Is there a complete gap above band 1 of a square lattice with plane group p4mm?

An atom in the infinite continuum has H = −∇² + V with

V = 1.5 (cos x + cos y) + 0.6 (cos 2x + cos 2y) − (cos 2x cos y + cos x cos 2y).

Lengths are in units of a/2π and energies of (2πħ/a)²/2m, for a square of side a. Reciprocal vectors G = (h, j) have integer entries, and |G|² = h² + j². Bound Δ = min E₂(k) − max E₁(k), over the whole Brillouin zone of the primitive cell.

Bounds are rounded outwards (lower ones down, upper ones up), and squared distances are rounded up. Percentages and bounds on Δ come from the printed numbers, unless marked “before rounding” or “by slope”.

Term by term V ≥ −(1.5×2 + 0.6×2 + 1×2) = −6.2, and subdividing the cell proves V ≥ v = −2.61. Treated as separate oscillators (uncertified), the wells give no gap above band 1, to the digits shown.

well at (in units of π) | per primitive cell | V | curvatures κ | quanta √(2κ) | lowest level
(0.66, 0.66) | 4 | −2.60 | 0.384, 6.27 | 0.876, 3.54 | −0.39
(0, 0) | 1 | 2.20 | 1.10, 1.10 | 1.48, 1.48 | 3.68

Symmetry and time reversal leave 1/8 of the zone, a triangle with corners Γ = (0, 0), X = (1/2, 0) and M = (1/2, 1/2), where |k|² ≤ 1/2. Plane waves up to a cutoff give upper bounds. On the rest H(k) ≥ d(G) = (|G| − |k|max)² − 2.61. If every d exceeds −0.3, subtracting Σ V|G⟩⟨G|V/(d + 0.3) over them (Schur) gives a lower matrix, whose levels below −0.3 are lower bounds at every k. Where a coarse search puts the edges, the two matrices give:

G² up to | waves | least d | E₁ at M | E₂ at X
2 | 9 | (√4 − 0.707)² − 2.61 ≈ −0.9 | ≤ −1.024, no lower bound | ≤ −0.141, no lower bound
5 | 21 | (√8 − 0.707)² − 2.61 ≈ 1.9 | [−1.257, −1.096] | [−0.547, −0.467]
13 | 45 | (√16 − 0.707)² − 2.61 ≈ 8.2 | [−1.1610, −1.1597] | [−0.4982, −0.4909]
29 | 97 | (√32 − 0.707)² − 2.61 ≈ 21.9 | [−1.160517, −1.160507] | [−0.496119, −0.496100]

With 97 waves, the symmetry points and corners show that Δ ≤ −0.496 + 1.161 = 0.665:

k | levels for V = 0 | E₁ | E₂
Γ | 0, 1 (×4) | [−1.217, −1.216] | [−0.385, −0.384]
X | 1/4 (×2) | [−1.189, −1.188] | [−0.497, −0.496]
M | 1/2 (×4) | [−1.161, −1.160] | [−0.486, −0.485]

In between, use that H(k) − |k|² is affine in k. Cut the domain into six cells and freeze the lowest state of each centre. Its energy is at least E₁ and convex in k, so the corners prove E₁ ≤ −1.149:

corners | top Ritz value there
Γ, (1/4, 0), (1/4, 1/4) | −1.188, −1.191, −1.160
(1/4, 0), X, (1/4, 1/4) | −1.190, −1.150, −1.159
(1/4, 1/4), X, (1/2, 1/4) | −1.151, −1.157, −1.160
(1/4, 1/4), (1/2, 1/4), (3/8, 3/8) | −1.170, −1.154, −1.161
(3/8, 3/8), (1/2, 1/4), (1/2, 3/8) | −1.158, −1.165, −1.160
(3/8, 3/8), (1/2, 3/8), M | −1.158, −1.160, −1.149

For E₂, cut the domain afresh, and in each cell add to the lower matrix a large multiple of the projector on the centre's lowest state. That has rank one, so the least eigenvalue μ is still at most E₂. For any point c, μ − |k − c|² is concave in k, so its least value at the corners bounds the whole cell. With rounded entries this gives E₂ ≥ −0.526:

corners | μ there | c | squared distance to c | least difference
Γ, (1/4, 0), (1/4, 1/4) | −0.409, −0.449, −0.462 | (0.21, 0.15) | 0.067, 0.025, 0.012 | −0.476
(1/4, 0), (3/8, 1/8), (1/4, 1/4) | −0.445, −0.487, −0.453 | (3/8, 1/8) | 0.032, 0, 0.032 | −0.487
(1/4, 0), X, (3/8, 1/8) | −0.459, −0.514, −0.480 | (0.48, 0) | 0.053, 0.001, 0.027 | −0.515
(1/4, 1/4), X, (1/2, 1/4) | −0.474, −0.506, −0.500 | (0.43, 0.11) | 0.052, 0.017, 0.025 | −0.526
(1/4, 1/4), (1/2, 1/4), (3/8, 3/8) | −0.455, −0.510, −0.480 | (0.48, 0.25) | 0.053, 0.001, 0.027 | −0.511
(3/8, 3/8), (1/2, 1/4), M | −0.481, −0.494, −0.506 | (0.5, 0.4) | 0.017, 0.023, 0.010 | −0.517

Conversely, E₁ ≥ −1.160517 at M and E₂ ≤ −0.496100 at X, so Δ ≤ 0.664417. The slack is the distance to that, as a share of its size. Now bisect the worst cell repeatedly, each half keeping its parent's bound if that is better. Here the corner values and distances aren't rounded. For comparison, the last column uses only that √(E + 2.61) has slope at most 1 in k, with at least as many cells.

cells | max E₁ ≤ | min E₂ ≥ | Δ ≥ | slack | time | Δ ≥, by slope
1 + 1 | −1.013 | −0.679 | 0.334 | 50% | 13 ms | −1.258
6 + 6 | −1.149 | −0.524 | 0.625 | 5.9% | 0.1 s | −0.264
24 + 24 | −1.1601 | −0.4976 | 0.6625 | 0.29% | 0.4 s | 0.229
100 + 100 | −1.160507 | −0.496119 | 0.664388 | 0.0044% | 1.7 s | 0.479

So 0.664388 ≤ Δ ≤ 0.664417, and the gap is complete. Before rounding, the cutoff's uncertainty in the two levels behind the upper bound makes up nearly all of this interval. Discarding the cells whose bounds rule them out puts the maximum within 0.013 of M and the minimum within 0.025 of X, up to symmetry, so the gap is indirect.

The same proof at other depths gives:

V scaled by | max E₁ | min E₂ | Δ
0.25 | [0.112, 0.113] | [0.319, 0.320] | [0.206, 0.208]
0.5 | [−0.296, −0.295] | [0.170, 0.171] | [0.465, 0.467]
0.75 | [−0.722, −0.721] | [−0.122, −0.121] | [0.599, 0.601]
1 | [−1.160517, −1.160507] | [−0.496119, −0.496100] | [0.664388, 0.664417]